A moment hierarchy for spins 7/2 on a cube

All 8 sites have spin s = 7/2. H = Σ J Sᵢ·Sⱼ over 12 bonds:
J = 1 on 1–2, 1–4, 1–6, 2–3, 2–7, 3–4, 3–8, 4–5, 5–6, 5–8, 6–7, 7–8
It has 1.7×10⁷ states and 48 site symmetries. Enclose its ground-state energy E₀.

Bounds are rounded outwards (lower ones down, upper ones up). Gaps and percentages come from the printed bounds.

Luttinger–Tisza. The matrix J has det(x − J) = (x + 3)(x + 1)³(x − 1)³(x − 3). Its lowest eigenvalue is −3, so J + μ ⪰ 0 for μ = 3. Then H + ½Σ μSᵢ² is a sum of squares, and E₀ ≥ −½Σ μ s(s+1) = −½(8×3×15.75) ≥ −189.00. With s² instead, unentangled states have ⟨H⟩ ≥ −147.00.

Or split H into solvable pieces and their symmetry images, and add up the minima. S(A) sums the spins on the sites A:
  0.5 S₁·S(2,4,6) ≥ −0.5×(7/2)×(21/2 + 1) = −20.125 [8 images]
Pairs in several pieces get their full J: 2×0.5 = 1 on 1–2 (and pairs equivalent by symmetry). So E₀ ≥ −8×20.125 = −161. Luttinger–Tisza's optimum would make 0.5 S₁·S(2,4,6) ≈ −23.6, below its minimum.

From above, couple spins of sizes a and b to c (a ⊗ b → c), step by step. In a coupled state Sᵢ acts as gᵢS(A) (projection theorem), with g = 1 at first. Joining A to B adds the energy K times the product S(A)·S(B), where K = Σ J gᵢgⱼ over the bonds between them:
  Align S(1,3,5) to 21/2: g = 1/3.
  Align S(2,6,8) to 21/2: g = 1/3.
  S(1,3,5) with S₄, 21/2 ⊗ 7/2 → 7: product (56 − 120.75 − 15.75)/2 = −40.25, K = 3×1×(1/3) = 1, energy −40.25; g scales by (120.75 − 40.25)/56 = 23/16 and −7/16.
  S(1,3,4,5) with S₇, 7 ⊗ 7/2 → 21/2: product (120.75 − 56 − 15.75)/2 = 24.5, K = 0, energy 0; g scales by (56 + 24.5)/120.75 = 2/3 and 1/3.
  S(1,3,4,5,7) with S(2,6,8), 21/2 ⊗ 21/2 → 0: product (0 − 120.75 − 120.75)/2 = −120.75, K = 6×1×(23/72)×(1/3) + 3×1×(1/3)×(1/3) = 35/36, energy −5635/48.
So E₀ ≤ −40.25 − 5635/48 = −7567/48, with S = 0.

Matrix-product states of spin 0 keeping 10, 30, 100 and 243 multiplets (2 s) certify E₀ ≤ −158.88, −159.3625, −159.3697 and −159.3697. From below, minimize ⟨H⟩ over moments that obey ⟨O†O⟩ ≥ 0 for O in a growing span of operators, and two commutator conditions that any ground state meets. Quadratics are Sᵢ·Sⱼ, Sᵢ×Sⱼ and the symmetric traceless tensors SᵢᵃSⱼᵇ (also with i = j). Gaps are relative to the best trial energy, −159.3697:
  the identity and the 8 spins, which is Luttinger–Tisza with the best μ (3 moments, <0.1 s): E₀ ≥ −189.00, gap 19%
  + quadratics on the 12 bonds (17 moments, <0.1 s): E₀ ≥ −159.65, gap 0.18%
  + quadratics on 24 pairs within distance 2 (24 moments, <0.1 s): E₀ ≥ −159.438, gap 0.043%
  + quadratics on all 28 pairs (24 moments, <0.1 s): no gain at this precision
  + ⟨[H, Sᵢ·Sⱼ×Sₖ]⟩ = 0 (24 moments, <0.1 s): no gain at this precision
  + ⟨[O†, [H, O]]⟩ ≥ 0 (24 moments, 0.2 s): E₀ ≥ −159.402, gap 0.020%
  + Sᵢ(Sⱼ·Sₖ) and Sᵢ·Sⱼ×Sₖ on connected sites (93 moments, 0.3 s): E₀ ≥ −159.3702, gap <0.001%
So −19.92128 ≤ E₀/8 ≤ −19.92121. Entanglement gains at least −147 + 159.3697 = 12.3697, and the enclosure's width, 0.0005, is 0.0040% of that.

The quadratics gain 29.562 in reaching −159.438. That bound falls to −161.23 (6% of the gain lost) without Sᵢ·Sⱼ, falls to −182.40 (78% of the gain lost) without Sᵢ×Sⱼ and barely changes without the tensors.

Uncertified mean ⟨Sᵢ·Sⱼ⟩ in the last relaxation (trial state in brackets):
  distance 1: −13.28 (−13.28) on 12 pairs like 1–2
  distance 2: 12.04 (12.04) on 12 pairs like 1–3
  distance 3: −12.02 (−12.03) on 4 pairs like 1–8
The pieces' gap of 1.0% arises as the trial state's unrounded correlations give 0.5 S₁·S(2,4,6) ≈ −19.92 against −20.125.

With ⟨H⟩ at most the trial energy, quadratics and commutators certify that in any ground state ⟨Sᵢ·Sⱼ⟩, averaged over the 12 pairs like 1–3, is in [12.02, 12.05], out of [−15.75, 12.25]. Likewise S(S+1) ≤ 0.2, so the total spin is 0. As no loop is frustrated, Lieb–Mattis agrees.